Bounds on ground-state correlations in the Kondo–Heisenberg model on the cubic lattice of columnar dimers at n = 1

Spin-½ electrons move on an infinite three-dimensional lattice with sites A and B in each cell. Each site i also has a localized spin ½, labelled i′. Each cell's bonds, with the far end's cell offset in brackets, are of three types:
  α (dimers): A–B, with t = 1, J′ = 2
  β (between dimers): B–A(1,0,0), with t = 0.8, J′ = 1.28
  γ (between dimers): A–A(0,1,0), B–B(0,1,0), A–A(0,0,1), B–B(0,0,1), with t = 0.8, J′ = 1.28
Each site has six bonds.

  H = Σ_bonds [−t T_ij + J′ S_i′·S_j′] + Σ_sites J_K S_i·S_i′,

with T_ij = Σ_σ (c†_iσ c_jσ + h.c.), q_i = n_i − 1 and S_i the spin at i. Here J_K = 2. There is n = 1 electron per site, and e is the ground-state energy per site. What can be proved about ⟨S(A000)·S(A000′)⟩ and ⟨T(A000,A001)⟩ and about other local means, in any ground state averaged over the translations and point symmetries of H? Sites are named by position, so B100 is site B of cell (1,0,0).

Bounds and proved ranges are rounded outwards (lower ends down, upper ends up). Percentages and ratios come from the printed numbers.

Averaging also over spin rotations and the particle–hole symmetry changes none of the means bounded here. The state's expectation values (moments) have the given density, and obey four more kinds of constraint. Minimizing and maximizing a mean over all symmetric moments that do so is a semidefinite program, whose dual certifies the range.

Positivity: ⟨O†O⟩ ≥ 0 for every O on one bond, and for all linear combinations of the following. Operators are taken from windows: those of radius 0 to 2, counted in bonds, around the site A000 hold 1, 7 and 25 sites. The largest supplies c_i; {b_i, S_i′ c_i}. That of radius 1 supplies S_i; {n_i, n_i², S_i S_i′}; c_i c_i; c†_i c_j; c_i c_j; q_i c_j; S_i c_j; c†_i c_j c_j; S_i S_j. Here a pair i, j is a bond; b_iσ = (2n_i,−σ − 1)c_iσ. Adjoints and all spin components are included, and an index may be primed. These involve 849 moments and give e ≥ −3.640.

Energy: a ground state lies below every trial state. Uncorrelated sites, filled at random so as to minimize just the on-site terms, have energy −1.5. A Fermi sea among frozen local spins (hardly any net spin) gives e ≤ −2.849. Separate rods holding 13/24 of the bonds, in matrix-product states of bond dimension 50, give e ≤ −2.378. So the moments' energy is held below −2.849.

Stationarity: ⟨[H, O]⟩ = 0 for every number-conserving O. A search among O of low degree gave 13 independent equations with no new moments.

Stability: the state is a ground state of H − μN for some chemical potential μ, so ⟨O†[H − μN, O]⟩ ≥ 0. This is imposed for linear combinations of one-site operators from the window of radius 1. Particle–hole symmetry allows μ = 0, so they may add or remove particles. For Hermitian O it is the sum rule ⟨[O, [H, O]]⟩ ≥ 0:
  O = q(A100) gives ⟨T(A100,B100)⟩ + 3.2⟨T(A100,A101)⟩ + 0.8⟨T(B000,A100)⟩ ≥ 0;
  O = Sᶻ(A100) gives −(4/3)⟨S(A100)·S(A100′)⟩ + 0.25⟨T(A100,B100)⟩ + 0.8⟨T(A100,A101)⟩ + 0.2⟨T(B000,A100)⟩ ≥ 0.

The table has the proved ranges as constraints are added, and then as some are weakened again.
constraints | ⟨S(A000)·S(A000′)⟩ | ⟨T(A000,A001)⟩ | seconds
single bonds and energy | −0.720 to 0.246 | −1.361 to 2.000 | 0.1
positivity and energy | −0.590 to 0.156 | −0.102 to 0.889 | 3
+ stationarity | −0.526 to 0.125 | −0.096 to 0.889 | 4
+ stability | −0.526 to 0.098 | −0.068 to 0.889 | 9
no energy ceiling | −0.678 to 0.104 | −0.109 to 0.889 | 8
no energy ceiling and no stability | −0.704 to 0.250 | −0.889 to 0.889 | 3
For ⟨S(A000)·S(A000′)⟩, stationarity narrows the range by 13%, and stability then narrows it by 4.1%. With no ceiling it is 1.3 times as wide, and there stability cuts 18% of the range. For ⟨T(A000,A001)⟩, stationarity narrows the range hardly at all, and stability then narrows it by 2.8%. The ceiling adds little. Without it stability cuts 44% of the range.

With all constraints, and P_ij = c†_i↑ c†_i↓ c_j↓ c_j↑ + h.c., the proved ranges are these, beside uncertified values.
mean | bonds apart | proved range | best trial state
⟨q(A000)²⟩ | 0 | 0.124 to 0.711 | 0.416
⟨T(A000,A001)⟩ | 1 | −0.068 to 0.889 | 0.603
⟨T(A000,B000)⟩ | 1 | −0.693 to 1.798 | 0.780
⟨T(B000,A100)⟩ | 1 | −0.815 to 1.691 | 0.603
⟨S(A000)·S(A000′)⟩ | 0 | −0.526 to 0.098 | −0.102
⟨S(A000′)·S(B000′)⟩ | 1 | −0.743 to 0.250 | −0.250
⟨S(B000′)·S(A100′)⟩ | 1 | −0.721 to 0.250 | −0.250
⟨S(A000′)·S(A001′)⟩ | 1 | −0.403 to 0.035 | −0.250
⟨S(B000)·S(A100)⟩ | 1 | −0.489 to 0.190 | −0.076
⟨S(A000)·S(A001)⟩ | 1 | −0.305 to 0.154 | −0.076
⟨S(A000)·S(B000)⟩ | 1 | −0.490 to 0.179 | −0.099
⟨q(B000) q(A100)⟩ | 1 | −0.612 to 0.542 | −0.045
⟨q(A000) q(B000)⟩ | 1 | −0.627 to 0.516 | −0.076
⟨q(A000) q(A001)⟩ | 1 | −0.596 to 0.506 | −0.045
⟨q(B000) q(A001)⟩ | 2 | −0.664 to 0.676 | −0.002
⟨P(B000,A100)⟩ | 1 | −0.532 to 0.593 | 0.045

The sign of the spin correlation is left open for ⟨S(A000)·S(A000′)⟩, ⟨S(A000′)·S(B000′)⟩, ⟨S(B000′)·S(A100′)⟩, ⟨S(A000′)·S(A001′)⟩, ⟨S(B000)·S(A100)⟩, ⟨S(A000)·S(A001)⟩ and ⟨S(A000)·S(B000)⟩. The energy itself is known to 59% of the 1.349 gained over the uncorrelated sites: −3.640 ≤ e ≤ −2.849.